Free energy of the Potts lattice gas on the square lattice with two types of bond

The infinite square lattice has a site at each integer (x,y). Sites that differ by (1,0) share a bond of type 1, and those that differ by (0,1) share a bond of type 2. Each site is empty (0, with n = 0) or holds a particle a, b or c (n = 1). sᵢⱼ is 1 for two particles of the same species and otherwise 0. The Boltzmann weight has a factor (1/4)^sᵢⱼ for each bond of type 1, (3/2)^sᵢⱼ for each bond of type 2 and 2^nᵢ for each site. Bound κ = lim Z^(1/N), where Z sums these weights on a rectangle of N sites with free boundaries. The free energy per site is −kT ln κ.

Bounds are rounded outwards (lower ones down, upper ones up), and the gaps between them come from the printed numbers.

Let λₙ and μₙ be the growth factors of Z per row on an open strip and on a cylinder, with rows of n sites along y. Building Z column by column instead uses a matrix S that is symmetric, because the weights are mirror symmetric. It is also positive semidefinite, by Schur's product theorem, since the matrix of weights along a bond of a row is. Rayleigh's principle for S, with half of a strip as trial vector, gives κ^(n−m) ≥ λₙ/λₘ for any m < n, and tr Sⁿ gives κⁿ ≤ μₙ (Calkin–Wilf).

Each growth factor is the top eigenvalue of a transfer matrix T. Rows equivalent under spatial symmetry, exchanging b with c or exchanging a with b form one class. Entry (i, j) sums the weights of all rows of class j that can follow one of class i.

Strip of 1, on 0, a: 2T = [2 12; 2 9], so λ₁ = (11 + √145)/4 ≈ 5.7604.
Strip of 2, on 00, 0a, aa, ab: 8T = [8 96 144 192; 8 84 108 144; 8 72 99 96; 8 72 72 114] maps (52, 41, 33, 32) to (15248, 12032, 9707, 9392), so 15248/52 ≤ 8λ₂ ≤ 9707/33. Numerically, λ₂ ≈ 36.709.
Cylinder of 2, joined both ways round, on 00, 0a, aa, ab: 16T = [16 192 432 384; 16 168 324 288; 16 144 297 192; 16 144 216 228] maps (22, 17, 14, 13) to (14656, 11488, 9454, 8788), so 14656/22 ≤ 16μ₂ ≤ 8788/13. Numerically, μ₂ ≈ 42.206.
Cylinder of 3, on 000, 00a, 0aa, 0ab, aaa, aab, abc: 64T = [64 1152 3456 4608 5184 13824 3072; 64 1056 2880 3840 3888 10368 2304; 64 960 2520 3072 3564 7776 1536; 64 960 2304 3216 2592 7776 1824; 64 864 2376 2304 3483 6048 768; 64 864 1944 2592 2268 5724 1344; 64 864 1728 2736 1296 6048 1416] maps (46, 36, 29, 28, 24, 22, 21) to (766720, 601792, 485464, 465952, 400240, 371584, 354664), so 465952/28 ≤ 64μ₃ ≤ 371584/22. Numerically, μ₃ ≈ 262.07.

Each eigenvalue lies between a Rayleigh quotient and the largest ratio (Tv)ᵢ/vᵢ of a positive vector (Collatz–Wielandt), and what follows uses those enclosures unrounded, or the exact values. The table takes the best m, and gives the least gap so far in ln κ over the estimated entropy, Δ ≈ 1.26 per site.
n | m | κ ≥ | κ ≤ | gap/Δ | time
2 | 1 | 6.3725 | 6.4967 | 1.5% | <0.01 s
3 | 2 | 6.3878 | 6.3995 | 0.15% | <0.01 s
4 | 3 | 6.3881 | 6.3897 | 0.020% | <0.01 s
5 | 4 | 6.38818 | 6.38839 | 0.0026% | 0.02 s
6 | 5 | 6.388184 | 6.388215 | 0.00039% | 0.09 s
7 | 6 | 6.3881840 | 6.3881890 | 6.2×10⁻⁵% | 0.4 s
8 | 7 | 6.38818403 | 6.38818487 | 1.0×10⁻⁵% | 2 s
9 | 8 | 6.38818403 | 6.38818418 | 1.9×10⁻⁶% | 8 s

The trial vector may also weight the states 0, a, b, c along each side of the strip: (6, 7, 7, 7) lifts √(λ₃/λ₁) from 6.38019 to 6.38791, and (6, 7, 7, 7) lifts √(λ₅/λ₃) from 6.38817925 to 6.38818394. Strips and cylinders with rows along x give 6.3881 ≤ κ ≤ 6.3894 up to n = 6.

Altogether 1.854450038 ≤ ln κ ≤ 1.854450063. With all weights raised to the powers 1 ∓ 0.0005, μ₈ gives κ ≤ 6.38627846 and κ ≤ 6.39009226. As ln κ is convex in that power, chords to κ ≥ 6.38818403 bound its slope, the mean log weight per site: 0.59668 ≤ ⟨ln w⟩ ≤ 0.59734. So the entropy has 1.25711 ≤ ln κ − ⟨ln w⟩ ≤ 1.25778.